Lattice gas on the spinel cation lattice, with a hard core, V₄, V₅′, ε_A and ε_B

The infinite spinel cation lattice has sites (1,1,−3), (3,−1,−1) of type A and (0,0,0), (2,2,0), (2,0,2), (0,2,2) of type B, repeated with periods (4,4,0), (4,0,4) and (0,4,4), with metric R² = x² + y² + z². Each site has an occupation n = 0 or 1, and H = Σ V nᵢnⱼ, counting each pair once, with couplings labelled by symmetry class. No two particles may form a pair of class 1, 2 or 3. A particle also costs ε_A on type A and ε_B on type B.

class | R² | example | pairs per site
1 | 8 | (0,0,0) to (2,2,0), B–B | 2
2 | 11 | (−3,1,1) to (0,0,0), A–B | 4
3 | 12 | (−1,3,−1) to (−3,1,1), A–A | 2/3
4 | 24 | (0,0,0) to (4,−2,2), B–B | 4
5′ | 27 | (3,3,3) to (0,0,0), A–B, Δz = ±3 | 4/3

Bound the least energy per site E₀ at each density θ from 0 to close packing, for (V₄, V₅′, ε_A, ε_B) = (10, 1, 0, 2) and (10, 5, 9, 0).

With spatial averages θ = ⟨n⟩ and P = ⟨nᵢnⱼ⟩, the energy per site is E = 4V₄P₄ + (4/3)V₅′P₅′ + (1/3)ε_A θ_A + (2/3)ε_B θ_B. An inequality that holds in every state of a small cluster can be averaged over all the cluster's symmetry images. That makes it a linear constraint on these moments in any configuration, periodic or not. Below, a, b, c, … are the values on a cluster's sites, in order, and brackets give the classes of their pairs. Coexisting domains of two structures attain the chord between their points (θ, E). Kanamori's method proves a chord to be E₀ by writing E minus the chord as a sum of nonnegative terms. Overall θ = (θ_A + 2θ_B)/3.

For (10, 1, 0, 2), E = (4/3)θ_B + 40P₄ + (4/3)P₅′. A search of periodic cells suggests these structures, with moments (θ_A, θ_B, P₄, P₅′):
I: the empty lattice; (0, 0, 0, 0); θ = 0, E = 0
II: particles only where x ≡ 3 mod 4 (6-site cell, space group F-43m); (1/2, 0, 0, 0); θ = 1/6, E = 0
III: particles only at (3,7,−1), (−2,−2,0), (−2,6,0), (5,1,1), (0,−6,2), (0,2,2), (0,0,8), with periods (4,0,4), (−4,4,8), (4,12,−8) (36-site cell, space group P-1); (1/6, 5/24, 1/12, 1/12); θ = 7/36, E = 67/18

Chord I–II is exact, as E = (4/3)θ_B + 40P₄ + (4/3)P₅′ ≥ 0.
On the 8-site cluster a (1,1,−3), b (−2,0,−2), c (−1,3,−1), d (−2,−2,0), e (0,0,0), f (2,2,0), g (−3,1,1), k (0,2,2) [types ABABBBAB], add these lines, whose means follow the arrows:
  −(c + g) → −2θ_A
  d − (b + e + f + k) → −3θ_B
  bf + bk + dk → 3P₄
  −2ad → −2P₅′
  fg − cd → 0, in a further class 5, with R² = 27
Over 19 allowed states the least sum is −1, so L₁ = 1 − 2θ_A − 3θ_B + 3P₄ − 2P₅′ ≥ 0.
On the 9-site cluster a (0,−2,−2), b (−2,0,−2), c (−1,3,−1), d (−2,−2,0), e (0,0,0), f (2,2,0), g (−3,1,1), k (2,0,2), l (0,2,2) [types BBABBBABB], add:
  −2(c + g) → −4θ_A
  2(a + k) − 2(b + d + e + f + l) → −6θ_B
  2(bf + bl + dl) − 2(af + ak + dk) → 0, in class 4
  2(cd + fg) − 2(ac + gk) → 0, in class 5
  2df − (al + bk) → 0, in a further class 6″, with R² = 32
Over 29 allowed states the least sum is −2, so L₂ = 1 − 2θ_A − 3θ_B ≥ 0.
On a (3,−1,−1), b (−1,3,−1), c (0,0,0), d (2,2,0), e (4,4,0), f (5,1,1), g (1,5,1), k (2,0,2), l (0,2,2), m (−1,−1,3), o (3,3,3), p (4,0,4), r (0,4,4), s (1,1,5) [types AABBBAABBAABBA], add:
  −(f + g + s) − 2o → −5θ_A
  −3(c + d + k + l) → −12θ_B
  dp + dr + ek + el + kr + lp → 6P₄
  2co → 2P₅′
  cf + cg + cs + ds + fl + gk − (ae + ap + be + br + mp + mr) → 0, in class 5
  ab + am + bm − (ao + bo + mo) → 0, in a further class 6, with R² = 32
Over 149 allowed states the least sum is −3, so L₃ = 3 − 5θ_A − 12θ_B + 6P₄ + 2P₅′ ≥ 0.
Chord II–III is not proved: E − (134θ − 74/3) = 4L₁ + (20/3)L₂ + (14/3)L₃ ≥ 0 falls 7/3 short, at moments (1/3, 1/9, 0, 0) for which no structure was found.
On a cluster of 19 sites, optimized weights (not listed), checked on all 393 allowed states, give L₄ = 3 − 5θ_A − 10θ_B ≥ 0.
Also 1/5 − θ = (1/15)L₄, so close packing lies between 7/36 and 1/5.

A linear program at fixed θ also bounds E₀, starting from the range that the one-site moments leave each term alone (Fréchet's inequalities). The table gives its bound at the θ of II and III as larger clusters are admitted, and the worst gap there, relative to |E| = 67/18 of III.

θ | 1/6 | 7/36 | gap
each term alone (Fréchet) | 0 | 0 | 100%
plus L on ≤ 8 sites | 0 | 2/9 | 94%
plus L on ≤ 9 sites | 0 | 2/9 | 94%
plus L on ≤ 14 sites | 0 | 25/18 | 63%
plus L on ≤ 19 sites | 0 | 25/18 | 63%

For (10, 5, 9, 0), E = 3θ_A + 40P₄ + (20/3)P₅′. The candidates are:
I: θ = 0, E = 0
IV: particles only where x + y + z ≡ 0 mod 8 (6-site cell, space group R-3m); (0, 1/4, 0, 0); θ = 1/6, E = 0
III: θ = 7/36, E = 79/18

Chord I–IV is exact, as E = 3θ_A + 40P₄ + (20/3)P₅′ ≥ 0.
On a (0,−2,−2), b (−2,0,−2), c (3,−1,−1), d (−2,−2,0), e (0,0,0), f (2,2,0), g (1,−3,1), k (−3,1,1), l (2,0,2), m (0,2,2), o (−1,−1,3) [types BBABBBAABBA], add:
  −(c + g + k + o) → −4θ_A
  b + f − (a + m) − 2(d + e + l) → −6θ_B
  2dl + af + al + bm + dm − 2bf → 4P₄
  −2(bg + fo) → −4P₅′
  bo + cd + fg + kl − 2(bc + fk) → 0, in class 5
Over 46 allowed states the least sum is −2, so L₅ = 1 − 2θ_A − 3θ_B + 2P₄ − 2P₅′ ≥ 0.
On a (1,1,−3), b (0,−2,−2), c (−2,0,−2), d (4,2,−2), e (2,4,−2), f (3,−1,−1), g (−1,3,−1), k (−2,−2,0), l (0,0,0), m (2,2,0), o (4,4,0), p (1,−3,1), r (−3,1,1), s (5,1,1), t (1,5,1), u (2,0,2), v (0,2,2), w (−1,−1,3), β (3,3,3) [types ABBBBAABBBBAAAABBAA], add:
  −(p + r + s + t) − 2(a + w + β) → −10θ_A
  −2(b + c + d + e + k + o + u + v) − 4(l + m) → −24θ_B
  2(lβ + mw) + ak + ao + br + cp + dt + es → 10P₅′
  2wβ − 2fg → 0, in class 6
Over 393 allowed states the least sum is −6, so L₆ = 3 − 5θ_A − 12θ_B + 5P₅′ ≥ 0.
Chord IV–III is not proved: E − (158θ − 763/27) = (329/81)L₃ + (208/27)L₅ + (226/81)L₆ + (2/9)P₄ ≥ 0 falls 52/27 short, at moments (1/3, 1/9, 0, 0) for which no structure was found.
At θ = 7/36 the linear program's bound, with Fréchet's inequalities always kept, drops from 89/36 to 107/48 without L₅ and 53/24 without L₆. No other single L matters there.

The searches whose results were kept took 0.9 s, with candidate clusters and inequalities already listed.